Second-order bounds on the quadrupole moment Θ_zz of SH

SH has a bond of 1.35 Å, with z pointing from S to H. Ĥ is the Coulomb Hamiltonian of 7 electrons (10 more are frozen) in 9 orbitals: 4σ² 5σ² 2π³ of Hartree–Fock (ROHF) in cc-pVTZ, and the 5 virtual combinations with the largest summed exchange integrals with them. Its rounded integrals define a finite-basis problem, not the continuum one. Energies are in Eh, with totals counted from E(ROHF) = −398.099 Eh. The spin-averaged Fock levels are 4σ −0.937 (82% on S), 5σ −0.540 (68% on S), 2π −0.390/−0.219, 6σ 0.657, 3π 0.878/0.880 and 1δ 0.888/0.889. Percentages are uncertified weights of orbitals on atoms and, below, of vectors in excitations i → a of the ROHF determinant (only the largest are listed).

ψ is the lowest of 1512 ²B₂ states (in C₂v), and A is the quadrupole moment Θ_zz, ½Σq(3z² − r²) over all charges q, about the centre of nuclear charge (in ea₀²). Operators are projected on these states. Enclose ⟨A⟩ in ψ with a width quadratic in the error of the trial states φ: configuration interaction truncated by excitation rank. A sharp floor under the second level may be used. Bounds are rounded outwards. Widths are taken from the printed bounds; other table entries, intermediate steps and diagnostics use unrounded values.

As exceptions, shares of the width and ratios quoted in the text come from the printed numbers. The bound s on the sine of φ's angle to ψ is rounded up.

The one-electron matrix of A has the rounded eigenvalues −4.48, −1.74, −0.78, −0.75, 0.55, 0.82 (×2), 0.96, 0.98, and the nuclei and frozen electrons add 5.90. Filling the unrounded ones from either end with 4 up spins and 3 down spins gives A₋ = −8.9 ≤ A ≤ A₊ = 12.3. The second ²B₂ level (89% 5σ → 6σ), rounded down, is β = 0.657. A verified Cholesky factorization of Ĥ − β plus a rank-one term proves that only ψ lies below it (this step needs the whole matrix, and is not timed below). Let E and a be the means in φ, r = (Ĥ − E)φ, σ = ‖r‖ and f = (A − a)φ. By Temple and Eckart, the sine of φ's angle to ψ is at most s = σ/√(σ² + (β − E)²).

For x ⊥ φ, subtracting [Ĥ, |x⟩⟨φ| − |φ⟩⟨x|] from A leaves ⟨A⟩ unchanged since ψ is an eigenstate (the hypervirial theorem). In φ, the mean becomes a′ = a − 2⟨r, x⟩ and the spread ρ = ‖f − Kx‖, where K is Ĥ − E projected off φ. Splitting ψ along and across φ then puts ⟨A⟩ between a′ ∓ 2sρ + s²(A∓ − a′ ∓ 2σ‖x‖), and solving Kx ≈ f removes the term linear in s.

CISDTQ has E = −0.0774 and σ = 0.01011, so s = 0.01011/√(0.01011² + 0.7344²) ≈ 0.0138. It has a = 1.81833, ‖f‖ = 2.684 and ⟨r, f⟩ = 3.33×10⁻⁵. On f, K has mean 1.1768 and root mean square 1.1975, so the best multiple is x = (1.1768/1.1975²) f = 0.821 f, with ρ = 2.684×√(1 − (1.1768/1.1975)²) ≈ 0.497. With x minimizing ρ among m vectors f, Kf, …:
m | ms | ρ | ‖x‖ | a′ | 2sρ | lower | upper
0 | – | 2.68 | 0 | 1.81833 | 0.0739 | 1.74 | 1.90
1 | 9 | 0.497 | 2.20 | 1.81828 | 0.0137 | 1.802 | 1.834
2 | 22 | 0.146 | 2.34 | 1.81838 | 0.00401 | 1.812 | 1.825
4 | 40 | 0.0473 | 2.36 | 1.81833 | 0.00130 | 1.8149 | 1.8217
8 | 60 | 0.00261 | 2.37 | 1.81833 | 7.18×10⁻⁵ | 1.8162 | 1.8204
16 | 90 | 1.53×10⁻⁵ | 2.37 | 1.81833 | 4.21×10⁻⁷ | 1.8162 | 1.8204

At m = 8 the bounds are 1.81833 − 7.18×10⁻⁵ − 0.000190×(10.72 + 0.048) and 1.81833 + 7.18×10⁻⁵ + 0.000190×(10.48 + 0.048). The two terms in ρ are then 3.4% of the width, against 92% at m = 0. The last x is 69% 4σ → 6σ and 25% 5σ → 6σ, and its largest contributions to a′ − a are −2.4×10⁻⁵ (4σ 5σ 2π³ → 6σ² 3π³), −1.7×10⁻⁵ (4σ 5σ 2π³ → 6σ² 3π 1δ²) and −1.4×10⁻⁵ (4σ 5σ² 2π → 6σ 3π 1δ²).

Diagonalization gives 1.8183301, from which these errors are counted. Each row uses the first m within 15% of its best width, and the last column divides its width by 0.0652, the distance from ROHF's 1.7531 to the uncertified true 1.8183 (A₋ or A₊ marks a bound no better than that):
φ | dimension | σ | s | error of a | of the last a′ | width at m = 0 | m used | lower | upper | relative width
ROHF | 1 | 0.402 | 0.523 | −0.065 | −0.0073 | 13 | 2 | −2.1 | 5.6 | 120
CIS | 12 | 0.383 | 0.499 | −0.062 | −0.0053 | 12 | 2 | −1.7 | 5.2 | 110
CISD | 105 | 0.0938 | 0.128 | 0.00050 | −0.00050 | 1.8 | 4 | 1.62 | 2.02 | 6.1
CISDT | 447 | 0.0643 | 0.0874 | −0.0018 | −0.00020 | 1.2 | 4 | 1.72 | 1.92 | 3.1
CISDTQ | 1002 | 0.0101 | 0.0138 | 2.6×10⁻⁶ | −4.0×10⁻⁶ | 0.16 | 8 | 1.8162 | 1.8204 | 0.064
CISDTQ5 | 1389 | 0.00361 | 0.00492 | −1.5×10⁻⁶ | −3.5×10⁻⁷ | 0.054 | 8 | 1.81804 | 1.81861 | 0.0087
CISDTQ56 | 1502 | 0.000112 | 0.000153 | 1.9×10⁻⁸ | <10⁻⁸ | 0.0017 | 16 | 1.8183298 | 1.8183304 | 9.2×10⁻⁶

From CIS to CISDTQ56, s falls 3300-fold, the plain width 7100-fold and the corrected one 1.1×10⁷-fold. The ROHF value, 1.75312874, is first excluded by CISDTQ, and CISDTQ56 proves that correlation in this space raises ⟨A⟩ by 0.0652010 to 0.0652017 ea₀². ⟨A⟩ is positive, as CISD is the first to prove. Of the uncertified shift, 0.0652, changes of occupation (chiefly 5σ −0.026, 2π −0.025, 6σ +0.019, 3π +0.021 and 1δ +0.025) supply 0.0223. The other 0.0429 is off-diagonal, A_pq times the density matrix, with its largest terms from 4σ–6σ (2×1.76×0.0104 ≈ 0.037) and 5σ–6σ (2×0.885×0.00562 ≈ 0.0099).

Changing S–H from 1.35 Å, with new orbitals, CISDTQ56 gives:
S–H | ROHF | range | s | m | ρ | a′ | lower | upper
1.20 Å | 1.507 | [−8.6, 11.1] | 0.00012 | 16 | 3.1×10⁻⁶ | 1.5512942 | 1.5512940 | 1.5512944
1.60 Å | 2.178 | [−9.7, 14.7] | 0.00036 | 16 | 6.7×10⁻⁵ | 2.2935647 | 2.2935631 | 2.2935664
1.80 Å | 2.494 | [−10.8, 16.9] | 0.00059 | 16 | 0.00020 | 2.6678068 | 2.6678020 | 2.6678119
2.20 Å | 2.976 | [−14.3, 22.1] | 0.0012 | 16 | 0.0012 | 3.336866 | 3.336839 | 3.336894

So ⟨A⟩ rises at each step from 1.20 Å to 2.20 Å.